Casimir bounds for Mn₁₃ as a wheel of 12 with spokes to alternate sites

All 13 sites are Mn²⁺ (s = 5/2). H = Σ J Sᵢ·Sⱼ over 18 bonds (model values, cm⁻¹):
J = 3 on 1–2, 1–12, 2–3, 3–4, 4–5, 5–6, 6–7, 7–8, 8–9, 9–10, 10–11, 11–12
J = 1 on 1–13, 3–13, 5–13, 7–13, 9–13, 11–13
Bound E₀, the lowest of its 1.3×10¹⁰ energies, by splitting H into solvable pieces.

Bounds, including those in the coupled state's steps, are rounded outwards (lower ones down, upper ones up). Gaps, the slack and its shares come from the printed numbers.

If H is a sum of pieces, E₀ is at least the sum of their lowest eigenvalues. S(A) sums the spins on the sites A, so S(A)² = Σ s(s+1) + 2Σ Sᵢ·Sⱼ. Two such spins of sizes a and b, coupled to c (written a ⊗ b → c), have S(A)·S(B) = [c(c+1) − a(a+1) − b(b+1)]/2. Images are under the 12 symmetries generated by (2 12)(3 11)(4 10)(5 9)(6 8) and (1 3)(4 12)(5 11)(6 10)(7 9).

Minimizing each bond, E₀ ≥ −12×3×(5/2)×(5/2 + 1) − 6×(5/2)×(5/2 + 1) = −367.5. That would need S₁₃·S(1,3,5,7,9,11) = −6×8.75 = −52.5, below its minimum −40.

A star is a site with some of its neighbours. A linear program shares the couplings among stars:
  S₁·S(2,12,13) ≥ −(5/2)×(15/2 + 1) = −21.25 [6 images]
  2 S₁·S(2,12) ≥ −2×(5/2)×(5 + 1) = −30; likewise S₃·S(2,4), S₅·S(4,6), S₇·S(6,8), S₉·S(8,10) and S₁₁·S(10,12)
Pairs in several pieces get their full J: 2 + 1 = 3 on 1–2 (and pairs equivalent by symmetry). So E₀ ≥ −6×21.25 − 6×30 = −307.5. Bicliques such as S(1,3)·S(2,13) gain nothing.

Any state's mean energy bounds E₀ from above. A collinear state with 2, 4, 6, 8, 10, 12, 13 down satisfies every bond and gives −12×18.75 − 6×6.25 = −262.5. In a coupled state Sᵢ acts as gᵢS(A) (projection theorem), with g = 1 at first. Joining A to B adds the energy K times the product S(A)·S(B), where K = Σ J gᵢgⱼ over the bonds between them:
  Align S(2,4,13) to 15/2: g = 1/3.
  Align S(9,11) to 5: g = 1/2.
  S(2,4,13) with S₃, 15/2 ⊗ 5/2 → 5: product (30 − 63.75 − 8.75)/2 = −21.25, K = 2×3×(1/3) + 1×(1/3) = 7/3, energy −595/12; g scales by (63.75 − 21.25)/30 = 17/12 and −5/12.
  S(2,3,4,13) with S₆, 5 ⊗ 5/2 → 15/2: product (63.75 − 30 − 8.75)/2 = 12.5, K = 0, energy 0; g scales by (30 + 12.5)/63.75 = 2/3 and 1/3.
  S(2,3,4,6,13) with S₅, 15/2 ⊗ 5/2 → 5: product (30 − 63.75 − 8.75)/2 = −21.25, K = 3×(17/54) + 3×(1/3) + 1×(17/54) = 61/27, energy −5185/108; g scales by (63.75 − 21.25)/30 = 17/12 and −5/12.
  S(2…6,13) with S₈, 5 ⊗ 5/2 → 15/2: product (63.75 − 30 − 8.75)/2 = 12.5, K = 0, energy 0; g scales by (30 + 12.5)/63.75 = 2/3 and 1/3.
  S(2…6,8,13) with S₇, 15/2 ⊗ 5/2 → 5: product (30 − 63.75 − 8.75)/2 = −21.25, K = 3×(17/54) + 3×(1/3) + 1×(289/972) = 2179/972, energy < −47.637; g scales by (63.75 − 21.25)/30 = 17/12 and −5/12.
  S(2…8,13) with S₁₂, 5 ⊗ 5/2 → 15/2: product (63.75 − 30 − 8.75)/2 = 12.5, K = 0, energy 0; g scales by (30 + 12.5)/63.75 = 2/3 and 1/3.
  S₁ with S(2…8,12,13), 5/2 ⊗ 15/2 → 5: product (30 − 8.75 − 63.75)/2 = −21.25, K = 3×(4913/17496) + 3×(1/3) + 1×(4913/17496) = 9287/4374, energy < −45.118; g scales by (8.75 − 21.25)/30 = −5/12 and 17/12.
  S(1…8,12,13) with S₁₀, 5 ⊗ 5/2 → 15/2: product (63.75 − 30 − 8.75)/2 = 12.5, K = 0, energy 0; g scales by (30 + 12.5)/63.75 = 2/3 and 1/3.
  S(1…8,10,12,13) with S(9,11), 15/2 ⊗ 5 → 5/2: product (8.75 − 63.75 − 30)/2 = −42.5, K = 3×(289/972)×(1/2) + 2×3×(1/3)×(1/2) + 3×(17/54)×(1/2) + 2×1×(83521/314928)×(1/2) > 2.18341, energy < −92.794.
So E₀ ≤ −595/12 − 5185/108 − 47.637 − 45.118 − 92.794 < −283.14, with S = 5/2.

method | certified E₀ | relative gap to −294.93
18 bonds | ≥ −367.50 | 25%
+ 87 stars | ≥ −307.50 | 4.3%
+ 6 bicliques | ≥ −307.50 | 4.3%
+ mixtures of S(A)², S(B)², S(A)·S(B) on pairs, ≤ 6 connected sites, stars or bicliques (<0.1 s) | ≥ −307.50 | 4.3%
SDP, ⟨O†O⟩ ≥ 0 for O linear in the spins (11 moments, <0.1 s) | ≥ −367.51 | 25%
SDP, O quadratic (308 moments, 0.3 s) | ≥ −295.58 | 0.22%
collinear | ≤ −262.50 | 11%
coupled | ≤ −283.14 | 4.0%
matrix-product state (80 multiplets kept, S = 5/2, 5 s) | ≤ −294.93 | 0

Uncertified ⟨Sᵢ·Sⱼ⟩, averaged over images, in the matrix-product state (coupled state in brackets): −7.15 (−6.83) on 1–2, −6.27 (−6.22) on 1–13. The last split's slack, −294.93 + 307.5 = 12.57, divides among its pieces by how far their means in that state (from unrounded correlations) exceed their minima:
piece | mean | minimum | share with images
2 S₁·S(2,12) | −28.59 | −30 | 67%
S₁·S(2,12,13) | −20.56 | −21.25 | 33%